Freezing one spin at a time: a lower bound for a pentagonal bipyramid in the attractive Hubbard model

The seven sites have one orbital each, and the 15 bonds are 1–2–3–4–5–6, 1–5, 1–6, 1–7, 2–6, 2–7, 3–6, 3–7, 4–6, 4–7 and 5–7. The Hamiltonian is H = −Σ tᵢⱼhᵢⱼ + U Σ nᵢ↑nᵢ↓, where hᵢⱼ = Σσ (c†ᵢσ cⱼσ + h.c.) hops along a bond. The hopping tᵢⱼ is −0.5 on 1–6, 1–7, 2–6, 2–7, 3–6, 3–7, 4–6, 4–7, 5–6 and 5–7, and −1 on the other bonds, with U = −2.

We bound E₀, the lowest energy of this finite lattice model with four electrons, from below using only 7×7 matrices.

Bounds are rounded outwards (lower ones down, upper ones up), unless marked “about”. Gaps and percentages come from the printed numbers.

The one-electron levels are −1.618 (twice), −0.871, 0, 0.618 (twice) and 2.871, so four free electrons close a shell below a gap of 0.747. Minimizing the one-body part and the interaction separately gives about −10.47. From above, the best determinant found gives −8.0721 and a Lanczos vector of spin 0 over 441 determinants gives E₀ ≤ −8.4055, a correlation energy of 0.3334.

Every multiplet has a state with two electrons of each spin. Write H = H↑ + H↓, where H↑ has the up spins' one-body terms and half of the interaction. The down electrons don't move in H↑ (a Falicov–Kimball model), so its minimum is found by freezing them on two sites, lowering those by 1, and filling the lowest two levels. H↓ has the same minimum. There are 21 patterns, in 4 symmetry classes, and all were bounded in interval arithmetic in <0.01 s. A bond is cut if just one of its ends holds a frozen electron.

frozen on | equivalent patterns | bonds cut | moving electrons there | energy ≥
{1, 3} | 5 | 8 | 1.20 | −4.2377
{1, 2} | 5 | 6 | 1.05 | −4.1585
{1, 6} | 10 | 7 | 0.64 | −3.7535
{6, 7} | 1 | 10 | not unique | −3.2975

With {1, 3} frozen, the filled levels are −2.238 and −2, and the next is −0.928. Before rounding, the filled levels add up to the table's first energy, so E₀ ≥ 2×(−4.2377) = −8.4754. That closes 97% of the distance from −10.47 to the upper bound and leaves 21% of the correlation energy.

Nothing yet makes the frozen and the moving electrons share one density, as the two spins do at Sᶻ = 0 in any multiplet. Adding Σ wᵢ(nᵢ↑ − nᵢ↓) to H↑ and subtracting it from H↓ leaves H unchanged, and keeps the halves mirror images. A moving electron now pays wᵢ and a frozen one −wᵢ. The table gives mean densities per spin and site for the pattern above, each rounded on its own, and tuned values of w, with w₁ = 0.

equivalent sites | frozen | moving | trial state | w
1, 2, 3, 4, 5 | 2/5 | 0.40 | 0.40 | 0
6, 7 | 0 | 0.01 | 0.002 | 0.48

lowest patterns now | bonds cut | filled levels' sum ≥ | Σw over the pattern | energy ≥
{1, 3} | 8 | −4.2324 | 0 | −4.2324
{1, 6} | 7 | −3.7459 | 0.48 | −4.2259
{6, 7} | 10 | −3.2361 | 0.96 | −4.1961
{1, 2} | 6 | −4.1545 | 0 | −4.1545

So E₀ ≥ 2×(−4.2324) = −8.4648, and the gap shrinks by 15%, to 18% of the correlation energy. For other U and electron numbers N the same steps give:

U | N | a lowest pattern at w = 0 | bonds cut | E₀ ≥ | with tuned w | E₀ ≤ (determinant)
−4 | 4 | {1, 3} | 8 | −11.211 | −11.181 | −10.143
0.5 | 4 | {6, 7} | 10 | −6.473 | −6.113 | −6.072
2 | 4 | {6, 7} | 10 | −6.473 | −5.393 | −4.888
4 | 4 | {6, 7} | 10 | −6.473 | −5.153 | −4.254
8 | 4 | {6, 7} | 10 | −6.473 | −5.047 | −4.106
16 | 4 | {6, 7} | 10 | −6.473 | −4.970 | −4.106
−2 | 2 | {1} | 4 | −4.254 | −4.248 | −3.900
−2 | 6 | {1, 3, 6} | 9 | −11.480 | −11.446 | −10.942
−2 | 8 | {1, 3, 6, 7} | 10 | −13.890 | −13.737 | −13.402
−2 | 10 | {1, 2, 4, 6, 7} | 8 | −15.301 | −15.164 | −14.609